Exactly solvable pieces for the mixed-spin (1/2, 5/2) Heisenberg model on a bond-depleted triangular lattice, J = (1, 2/3, 1/3)

Spins 1/2 (A sites) and 5/2 (B sites) sit on an infinite triangular lattice with 1/9 of its bonds removed. Its 2D cell has three sites (A, B1, B2), and B2(−1,0) is B2 shifted by (−1,0) cells. Each cell's eight bonds form three symmetry classes:
class 1, J₁ = 1: A–B1, A–B2(−1,0) (making three-site paths)
class 2, J₂ = 2/3: A–B1(−1,0), A–B1(−1,1), A–B2, A–B2(0,−1) (making one-dimensional strands)
class 3, J₃ = 1/3: B1–B2, B1–B2(0,−1) (making chains)
H = Σ J Sᵢ·Sⱼ counts each bond once, with ħ = 1. Bound the ground-state energy per site, e.

Decimal bounds are rounded outwards (lower ones down, upper ones up). Gaps and percentages come from the printed numbers.

Let cₖ be the mean of ⟨S·S⟩ over class k. The classes have 2/3, 4/3 and 2/3 bonds per site, so e = (2/3)c₁ + (8/9)c₂ + (2/9)c₃. An operator inequality on a small piece, averaged over its symmetry copies, constrains c₁, c₂ and c₃ in any state. Minimizing e under such constraints gives a lower bound. A piece's sites are numbered as listed, and a sum of spins shares its letter with its quantum number.

Single bonds allow −7/4 ≤ c₁, c₂ ≤ 5/4 for spins 1/2 and 5/2 and −35/4 ≤ c₃ ≤ 25/4 for spins 5/2 and 5/2, so e ≥ −14/3, with the optimum c = (−7/4, −7/4, −35/4).

Stars.
(a) On the four-arm star {A, B1, B2, B1(−1,0), B2(−1,0)}, K = S₂+S₃+S₄+S₅ and T = S₁+K give S₁·K = (1/2)T(T+1) − (1/2)K(K+1) − 3/8, with minimum −11/2 at (K, T) = (10, 19/2) (next −5 at (9, 17/2), then −9/2 at (8, 15/2)). Its bonds 1–2, 1–5 (class 1) and 1–3, 1–4 (class 2) give 2c₁ + 2c₂ ≥ −11/2, which the last optimum's −7 violates.
(b) On the five-arm star {B1, A, A(1,0), A(1,−1), B2, B2(0,−1)}, K = S₂+…+S₆ and T = S₁+K give S₁·K = (1/2)T(T+1) − (1/2)K(K+1) − 35/8, with minimum −75/4 at (K, T) = (13/2, 4) (next −65/4 at (11/2, 3), then −55/4 at (9/2, 2) and (13/2, 5)). Its bonds 1–2 (class 1), 1–3, 1–4 (class 2) and 1–5, 1–6 (class 3) give c₁ + 2c₂ + 2c₃ ≥ −75/4, which the last optimum's −91/4 violates.
(c) On the six-arm star {A, B1, B2, B1(−1,0), B2(−1,0), B2(0,−1), B1(−1,1)}, K = S₂+…+S₇ and T = S₁+K give S₁·K = (1/2)T(T+1) − (1/2)K(K+1) − 3/8, with minimum −8 at (K, T) = (15, 29/2) (next −15/2 at (14, 27/2), then −7 at (13, 25/2)). Its bonds 1–2, 1–5 (class 1) and 1–3, 1–4, 1–6, 1–7 (class 2) give 2c₁ + 4c₂ ≥ −8, which the last optimum's −21/2 violates.
By (a), (b) and (c), e = (2/9)(2c₁ + 2c₂) + (1/9)(c₁ + 2c₂ + 2c₃) + (1/18)(2c₁ + 4c₂) ≥ −11/9 − 25/12 − 4/9 = −15/4, now at c = (−3/2, −5/4, −59/8).

Simplices.
(d) On the triangle {A, B1, B2}, T = S₁+S₂+S₃ gives S₁·S₂ + S₁·S₃ + S₂·S₃ = (1/2)T(T+1) − 73/8, with minimum −35/4 at T = 1/2 (next −29/4 at 3/2, then −19/4 at 5/2). Its bonds 1–2 (class 1), 1–3 (class 2) and 2–3 (class 3) give c₁ + c₂ + c₃ ≥ −35/4, which the last optimum's −81/8 violates.
By (a), (c) and (d), e = (1/9)(2c₁ + 2c₂) + (1/9)(2c₁ + 4c₂) + (2/9)(c₁ + c₂ + c₃) ≥ −11/18 − 8/9 − 35/18 = −31/9, now at c = (−3/2, −5/4, −6).

Complete multipartite pieces gain nothing, as c = (−3/2, −5/4, −6) still satisfies all 3 inequalities kept for these pieces, which aren't listed here.

Pieces with weighted inner bonds.
(e) On the braced square {B2, B2(0,−1), A, B1}, K = S₁+S₂, L = S₃+S₄ and T = K+L give K·L + 2S₃·S₄ = (1/2)T(T+1) + (1/2)L(L+1) − (1/2)K(K+1) − 19/2, with minimum −31/2 at (K, L, T) = (5, 2, 3) and (5, 3, 2) (next −27/2 at (4, 2, 2)). Its bonds 3–4 (class 1), 1–3, 2–3 (class 2) and 1–4, 2–4 (class 3), counted with their weights, give 2c₁ + 2c₂ + 2c₃ ≥ −31/2, which the last optimum's −35/2 violates.
(f) On the bow tie {A, B1, B2, B1(−1,0), B2(−1,0)}, K = S₂+S₃, L = S₄+S₅, M = K+L and T = S₁+M give 4S₁·M + S₄·S₅ + S₂·S₃ = 2T(T+1) − 2M(M+1) + (1/2)L(L+1) + (1/2)K(K+1) − 19, with minimum −43/2 at (K, L, M, T) = (1, 1, 2, 3/2), (1, 2, 3, 5/2) and (2, 2, 4, 7/2) (next −41/2), up to swapping like groups of sites. Its bonds 1–2, 1–5 (class 1), 1–3, 1–4 (class 2) and 2–3, 4–5 (class 3), counted with their weights, give 8c₁ + 8c₂ + 2c₃ ≥ −43/2, which the last optimum's −34 violates.
(g) On the 7-site piece {A, B1, B2, B2(0,−1), B2(−1,0), B1(−1,0), B1(−1,1)}, K = S₃+S₄, L = S₂+K, M = S₆+S₇, N = S₅+M, P = L+N and T = S₁+P give 7S₁·P + S₅·M + S₂·K = (7/2)T(T+1) − (7/2)P(P+1) + (1/2)N(N+1) − (1/2)M(M+1) + (1/2)L(L+1) − (1/2)K(K+1) − 91/8, with minimum −51 at (K, L, M, N, P, T) = (5, 5/2, 5, 5/2, 5, 9/2), (5, 5/2, 5, 7/2, 6, 11/2) and (5, 7/2, 5, 7/2, 7, 13/2) (next −50 at (5, 5/2, 5, 9/2, 7, 13/2) and (5, 7/2, 5, 9/2, 8, 15/2)), up to swapping like groups of sites. Its bonds 1–2, 1–5 (class 1), 1–3, 1–4, 1–6, 1–7 (class 2) and 2–3, 2–4, 5–6, 5–7 (class 3), counted with their weights, give 14c₁ + 28c₂ + 4c₃ ≥ −51, which the last optimum's −80 violates.
By (e), (f) and (g), e = (2/63)(2c₁ + 2c₂ + 2c₃) + (1/21)(8c₁ + 8c₂ + 2c₃) + (1/63)(14c₁ + 28c₂ + 4c₃) ≥ −31/63 − 43/42 − 17/21 = −293/126, now at c = (−2/7, −5/7, −27/4).

Trial states give upper bounds.
Point the spins in a plane, with A at 0°, B1 at 85°, B2 at 230°, and turn them by 315° and 0° per cell along the two axes. Then c₁ = (5/4)cos 85°, c₂ = (5/4)cos 130° and c₃ = (25/4)cos 145°, so e ≤ −1.7792.
Put B2 down and A and B1 up, reversing with each step along the first axis. Then 0 of 2, 4 of 4 and 2 of 2 bonds are antiparallel, so c = (5/4, −5/4, −25/4) and e ≤ −5/3 < −1.6666.
On each antiparallel bond, with i up and j down, now apply exp(−2iθ SˣᵢSʸⱼ), and write s = sin θ, u = cos θ. These gates commute, and a partner of spin S shortens a site's mean spin by u^(2S). Summing 2S over a site's partners gives m = 20 (A) and 12 (B1, B2). With g = uᵐ⁻¹, a gated bond's ⟨S·S⟩ is multiplied by gᵢgⱼ + s(gᵢ + gⱼ), and any other's by u^(2S) for each partner that its ends don't share:
  c₁ = (5/4)u¹²
  c₂ = −(5/4)u³⁰ − (5/4)su¹¹ − (5/4)su¹⁹
  c₃ = −(25/4)u²² − (25/2)su¹¹
At s = 0.09, c ≈ (1.1905, −1.3182, −6.7909) and e ≤ −1.8871.

Each row keeps the pieces above it, except in the last column. Gaps run from the exact fractions above to the −1.8871 of the gated state, relative to its magnitude.
pieces added | inequalities kept for these pieces (the strongest for each left side) | e ≥ | gap | e ≥ from these and single bonds
single bonds | 6 | −4.6667 | 147% | −4.6667
stars | 16 | −3.7500 | 99% | −3.7500
simplices | 1 | −3.4445 | 83% | −3.8889
complete multipartite pieces | 3 | −3.4445 | 83% | −4.0000
pieces with weighted inner bonds | 102 | −2.3254 | 23% | −2.3254
The last column also rests on:
  2c₂ + 2c₃ ≥ −18, from equal weights on the square {A, B1, B2, B2(0,−1)} (opposite corners first)
  2c₁ + 2c₂ ≥ −6, from equal weights on the square {A, A(1,0), B1, B2} (opposite corners first)
  for simplices, e = (4/9)c₁ + (2/3)c₂ + (2/9)(c₁ + c₂ + c₃) ≥ −7/9 − 7/6 − 35/18 = −35/9
  for complete multipartite pieces, e = (1/9)(2c₂ + 2c₃) + (1/3)(2c₁ + 2c₂) ≥ −2 − 2 = −4
Of the inequalities kept in all rows together, 113 aren't printed above, as no bound in the table needs them.

So −2.3254 ≤ e ≤ −1.8871. The gated state leaves slack 1.6628 in (e), 6.8966 in (f) and 3.5938 in (g). Multiplied by 2/63, 1/21 and 1/63, that is 12%, 75% and 13% of the gap of 0.4383. With e ≤ −1.8871, single bonds and the lettered inequalities force −1.628 ≤ c₂ ≤ 0.920; −7.920 ≤ c₃ ≤ 0.912.